Rabi-coupled bosons on the lattice of corner-sharing octahedra at filling 1

Each site of the infinite lattice of corner-sharing octahedra (the anion sites of a cubic perovskite) holds any number of bosons a and b, with n = n_a + n_b. A site has 8 neighbours.
H = −Σ_⟨ij⟩ K_ij + Σ u_i, with K_ij = a_i†a_j + b_i†b_j + h.c. and u = (5/2)n_a(n_a − 1) + (5/2)n_b(n_b − 1) + (5/2)n_a n_b − 2(a†b + b†a).
Bound e, the lowest energy per site at mean density ⟨n⟩ = 1.

Bounds are rounded outwards (lower ones down, upper ones up), and the tail's coefficients down. Gaps come from the printed numbers.

Anderson's bound writes H as a sum of overlapping cluster Hamiltonians h, each at least its lowest level. A chemical potential handles the density: replacing u by v = u + 7n shifts e by 7. Each h conserves N = Σ n, so small N can be diagonalized (levels at or near the minimum are rounded down, to certified floors). For the tail of large N, h is bounded by a sum of one-site floors, since ±K_ij ≤ n_i + n_j, and minimizing over the composition, with a†b + b†a ≤ n, gives u ≥ (15/8)n² − (9/2)n.
A bond has h = −K₁₂ + (1/8)(v₁ + v₂). On |b, b⟩, |a, b⟩, |a, a⟩, |b², 0⟩, |ab, 0⟩, |a², 0⟩ (symmetrized) it is [7/4, −¼√2, 0, −2, 0, 0; −¼√2, 7/4, −¼√2, 0, −2, 0; 0, −¼√2, 7/4, 0, 0, −2; −2, 0, 0, 19/8, −¼√2, 0; 0, −2, 0, −¼√2, 33/16, −¼√2; 0, 0, −2, 0, −¼√2, 19/8]. For N = 0…4 the lowest levels are 0, −0.375, −0.5353, −0.475, −0.191. For whole n the floor is 0.23437n² − 0.6875n ≥ 0.6n − 1.75317 on each end, so h ≥ 0.6N − 3.50634, which is at least −0.5064 from N = 5 on. So e ≥ −7 + 4 × (−0.5353) ≥ −9.142.

Trial states bound e from above. The best Gutzwiller product of one-site states that was found has probabilities P(0), P(1), … ≈ 0.308, 0.439, 0.204, 0.044, 0.005, <0.001, … with |⟨a⟩| = 0.70 and |⟨b⟩| = 0.70. From its unrounded amplitudes, on-site energy −0.648 and hopping −7.7856 give e ≤ −8.433. Products of clusters of 2 sites, holding 1/8 of the bonds, give −8.436.

In the table, a cluster's bonds first have equal weights within a class, each with its share of its ends. Then each u, n and bond gets its own weight. The chemical potential is optimized for every entry. Sectors up to the listed N are certified one by one, on symmetric states, which hold the lowest level by Perron–Frobenius. Gaps from the reweighted bounds to −8.436 are relative to T = 7.79, the size of the hopping energy in the cluster product.
clusters | sites | N ≤ | states in the largest sector | e ≥ (equal) | e ≥ (reweighted) | gap | seconds
bonds | 2 | 18 | 670 | −9.142 | −9.142 | 9.1% | 0.1
pairs of adjacent bonds | 3 | 8 | 671 | −8.894 | −8.888 | 5.8% | 0.1
triangles | 3 | 8 | 242 | −8.887 | −8.887 | 5.8% | 0.05
two triangles on one bond | 4 | 10 | 5408 | −8.771 | −8.768 | 4.3% | 0.5

For the two triangles on one bond, leaving the weights of n, of u or of the bonds unoptimized gives −8.769, −8.771 or −8.769. With all weights free, also making equivalent sites agree on every P(n) up to n = 4 gives −8.767. At the reweighted optimum (−8.768) the 4-site cluster has N = 4, and P(n) ≈ 0.272, 0.486, 0.213, 0.028, 0.001, <0.001, … on a site of degree 3, against 0.308, 0.439, 0.204, 0.044, 0.005, <0.001, … in the cluster product. Thus −8.767 ≤ e ≤ −8.436.

With the hopping scaled by s, using reweighted two triangles on one bond:
s | e ≥ | Gutzwiller e ≤
1/4 | −3.043 | −2.834
1/2 | −4.878 | −4.607
3/4 | −6.808 | −6.499
5/4 | −10.741 | −10.388
3/2 | −12.722 | −12.355
2 | −16.697 | −16.309
As e is concave in s, the true hopping energy at s = 1 is at least (−16.697 + 8.436)/1 = −8.261 and at most (−8.436 + 3.043)/0.75 < −7.190.